Weighted clusters for a Kitaev–Heisenberg-type model on a bond-depleted diamond lattice, K = (1, 1, 1), J = −0.1

Spins 1/2 with Pauli matrices σ = (X, Y, Z) sit on an infinite diamond lattice with 1/4 of its bonds removed. Its 3D cell has eight sites (A1 to A8), and A5(0,0,−1) is A5 shifted by (0,0,−1) cells. Each cell's twelve bonds form three symmetry classes:
class 1, K₁ = 1: x-bonds A1–A8, A6–A7; y-bonds A2–A3, A4–A5 (making dimers)
class 2, K₂ = 1: x-bonds A2–A4, A3–A5(0,0,−1); y-bonds A1–A6, A7–A8(0,0,1) (making dimers)
class 3, K₃ = 1: z-bonds A1–A2, A3–A8(0,−1,0), A4–A6(−1,−1,0), A5–A7(−1,0,0) (making dimers)
H = Σ K σᵞᵢσᵞⱼ + J Σ σᵢ·σⱼ counts each bond once, with J = −0.1. Here γ is the bond's own axis. Bound the ground-state energy per site, e.

Bounds are rounded outwards (lower ones down, upper ones up). Unless stated otherwise, gaps and percentages come from the printed numbers.

Let k₁, k₂, k₃ be the means of ⟨σᵞσᵞ⟩ over each class and c₁, c₂, c₃ those of ⟨σ·σ⟩ over each class. Then e = 0.5 k₁ + 0.5 k₂ + 0.5 k₃ − 0.05 c₁ − 0.05 c₂ − 0.05 c₃. A symmetry that permutes the bonds' axes permutes X, Y and Z with them, by a rotation that includes time reversal if the permutation is odd. One bond is diagonal in Bell states, with levels −0.7, −1.1, 0.9, 0.9. Term by term, e ≥ −(3/2) × 1.1 = −1.6500.

Any state bounds e from above. These repeat a unit along the given cell vectors, perhaps with commuting or disjoint gates on top, so that interval arithmetic can evaluate them on the infinite lattice.
optimized unit | repeated by | e ≤
eight unentangled spins | (1,0,0) (0,1,0) (0,0,1) | −0.55 + 10⁻⁶
eight spins with 12 commuting gates exp(−iθSᶻSᶻ), one a bond, in local axes | (1,0,0) (0,1,0) (0,0,1) | −0.7749
one 16-site cluster | (1,0,0) (0,1,0) (0,0,2) | −0.7609
one 16-site cluster joined by four 4-site gates | (1,0,0) (0,1,0) (0,0,2) | −0.8009

For Anderson's cluster bound, spread one cell's total couplings, 4 for k₁, 4 for k₂, 4 for k₃, −0.4 for c₁, −0.4 for c₂ and −0.4 for c₃, over the matching terms in a cluster, to make an operator W. Averaged over its symmetry copies, ⟨W⟩ = 8e in the ground state, so e ≥ λ/8 for its lowest eigenvalue λ. The weights can be tuned, and other terms added with weights that cancel over equivalent places, since neither changes that average. These are five of 36 clusters tried with tuned weights, each the best trade-off of bound and simplicity in its size range, except III, picked as a weaker contrast:
I, a class-2 bond with its four neighbours: A2, A4, A1, A6(−1,−1,0), A3, A5
II, A1 with its three neighbours and four further sites: A1, A2, A6, A8, A3, A3(0,1,0), A4, A7(0,0,−1)
III, a class-2 bond with its four neighbours and four further sites: A2, A4, A1, A6(−1,−1,0), A3, A5, A6, A1(−1,−1,0), A7(−1,0,0), A8(0,−1,0)
IV, A1 with its three neighbours and seven further sites: A1, A2, A6, A8, A3, A3(0,1,0), A4, A4(1,1,0), A7(0,0,−1), A7, A5(1,0,0)
V, A1 with its three neighbours and eight further sites: A1, A2, A6, A8, A3, A3(0,1,0), A4, A4(1,1,0), A7(0,0,−1), A7, A2(1,1,0), A5(1,0,0)

The table has certified lower bounds on e, with the number of free weights in brackets. The gap is from a row's best bound to the best trial state's energy, relative to that energy's magnitude, 0.8009.
cluster | sites | bonds by class | equal weights | tuned weights | added pair terms | added four-site terms | gap | seconds
I | 6 | 2+1+2 | −0.9362 | none free | −0.9351 (1) | none free | 17% | 0.2
II | 8 | 2+3+2 | −0.9482 | −0.9078 (8) | −0.8933 (43) | not run | 12% | 0.9
III | 10 | 2+3+4 | −1.0604 | −0.9196 (4) | −0.8928 (16) | not run | 11% | 1
IV | 11 | 3+3+4 | −0.9473 | −0.8795 (14) | −0.8599 (82) | not run | 7.4% | 11
V | 12 | 3+4+4 | −0.9665 | −0.8791 (16) | not run | not run | 9.8% | 6
On IV, tuned weights close 46% of the gap from −0.9473 and added pair terms 13%.

Number the sites of II from 1 to 8. Each row's terms share its weight evenly.
for | terms | equal weight | mean in a ground state of that W | tuned weight
k₁ | 1–4 | 2 | −0.413 | 2.79
k₁ | 2–5 | 2 | −0.765 | 1.21
k₂ | 1–3 | 4/3 | −0.801 | 1.25
k₂ | 2–7 | 4/3 | −0.483 | 1.42
k₂ | 4–8 | 4/3 | −0.518 | 1.33
k₃ | 1–2 | 2 | −0.411 | 2.71
k₃ | 4–6 | 2 | −0.738 | 1.29
c₁ | 1–4 | −0.2 | 0.213 | −0.27
c₁ | 2–5 | −0.2 | 0.540 | −0.13
c₂ | 1–3 | −2/15 | 0.515 | −0.19
c₂ | 2–7 | −2/15 | 0.424 | −0.08
c₂ | 4–8 | −2/15 | 0.148 | −0.13
c₃ | 1–2 | −0.2 | 0.327 | −0.34
c₃ | 4–6 | −0.2 | 0.829 | −0.06
Equal weights let k₁ be −0.765 on 2–5 but −0.413 on the equivalent 1–4. Tuning gives these two terms the weights 1.2 and 2.8, and both means become −0.557 in a mixture of the tuned W's lowest states. With these rounded weights, interval Cholesky factorization proves W ≥ −7.2629, so e ≥ −0.9079. The table's −0.9078 comes from a separate certificate, with the weights tuned to seven decimals.

That optimum still tells apart operators that the lattice makes equivalent. Added terms equalize the sets (a), (b) and (c) in turn, each the best of up to four tried, using four of the 35 further free weights.
set | added terms | mean just before its turn | weight
(a) | Y₃Y₅ | 0.632 | 0.16
(a) | X₄X₇ | 0.222 | −0.16
(b) | Z₁Z₇ | −0.291 | 0.16
(b) | Z₂Z₃ | −0.346 | −0.02
(b) | Z₆Z₈ | −0.446 | −0.14
(c) | Z₂Z₈ | −0.120 | 0.08
(c) | Z₃Z₆ | −0.250 | −0.08
The 14 earlier weights are now 2.85, 1.15, 1.43, 1.13, 1.44, 2.5, 1.5, −0.35, −0.05, −0.13, −0.06, −0.21, −0.33, −0.07. With this rounding, W ≥ −7.1952, so e ≥ −0.8994, a gain of 0.0085. With unrounded weights, the three steps bring 74%, 18% and 8% of the gain. The table's −0.8933 comes from a separate certificate, with all 43 free weights tuned to seven decimals.

The best lower bound is the table's entry for IV with added pair terms, whose certificate isn't printed. So −0.8599 ≤ e ≤ −0.8009, which is 0.2509 to 0.3099 below the unentangled state's −0.55. Diagonalizing 16 sites with periods (2,0,0) (0,1,0) (0,0,1) gives an uncertified −0.8612, which the lower bound rules out for the infinite lattice.
uncertified mean | optimum of cluster IV | best trial state | difference × coefficient in e
k₁ | −0.5341 | −0.4456 | 0.0443
k₂ | −0.5331 | −0.4273 | 0.0529
k₃ | −0.5359 | −0.6074 | −0.0358
c₁ | 0.3839 | 0.7228 | −0.0169
c₂ | 0.3833 | 0.6816 | −0.0149
c₃ | 0.3992 | −0.1868 | 0.0293
The last column adds up to 0.0589, which differs from cluster IV's gap of 0.0590 owing to rounding.

Retuning cluster IV, without added terms, at other values of J gives these bounds, beside some of its uncertified means:
J | e ≥ | c₁ | c₂ | c₃
−0.7 | −1.3221 | 0.55 | 0.55 | 0.56
−0.5 | −1.1615 | 0.52 | 0.52 | 0.51
−0.3 | −1.0130 | 0.48 | 0.48 | 0.46
0.1 | −1.0430 | −1.51 | −1.51 | −1.47
0.3 | −1.4970 | −1.53 | −1.54 | −1.50
0.7 | −2.4169 | −1.54 | −1.55 | −1.52
Used as a trial state at another J, the original ground state has energy e + (0.5 c₁ + 0.5 c₂ + 0.5 c₃)(J + 0.1), which can't be below that row's bound. Since e ≤ −0.8009, J = 0.1 gives 0.5 c₁ + 0.5 c₂ + 0.5 c₃ ≥ (−1.0430 + 0.8009)/0.2 ≥ −1.211 and J = −0.7 gives 0.5 c₁ + 0.5 c₂ + 0.5 c₃ ≤ (−1.3221 + 0.8009)/(−0.6) ≤ 0.869.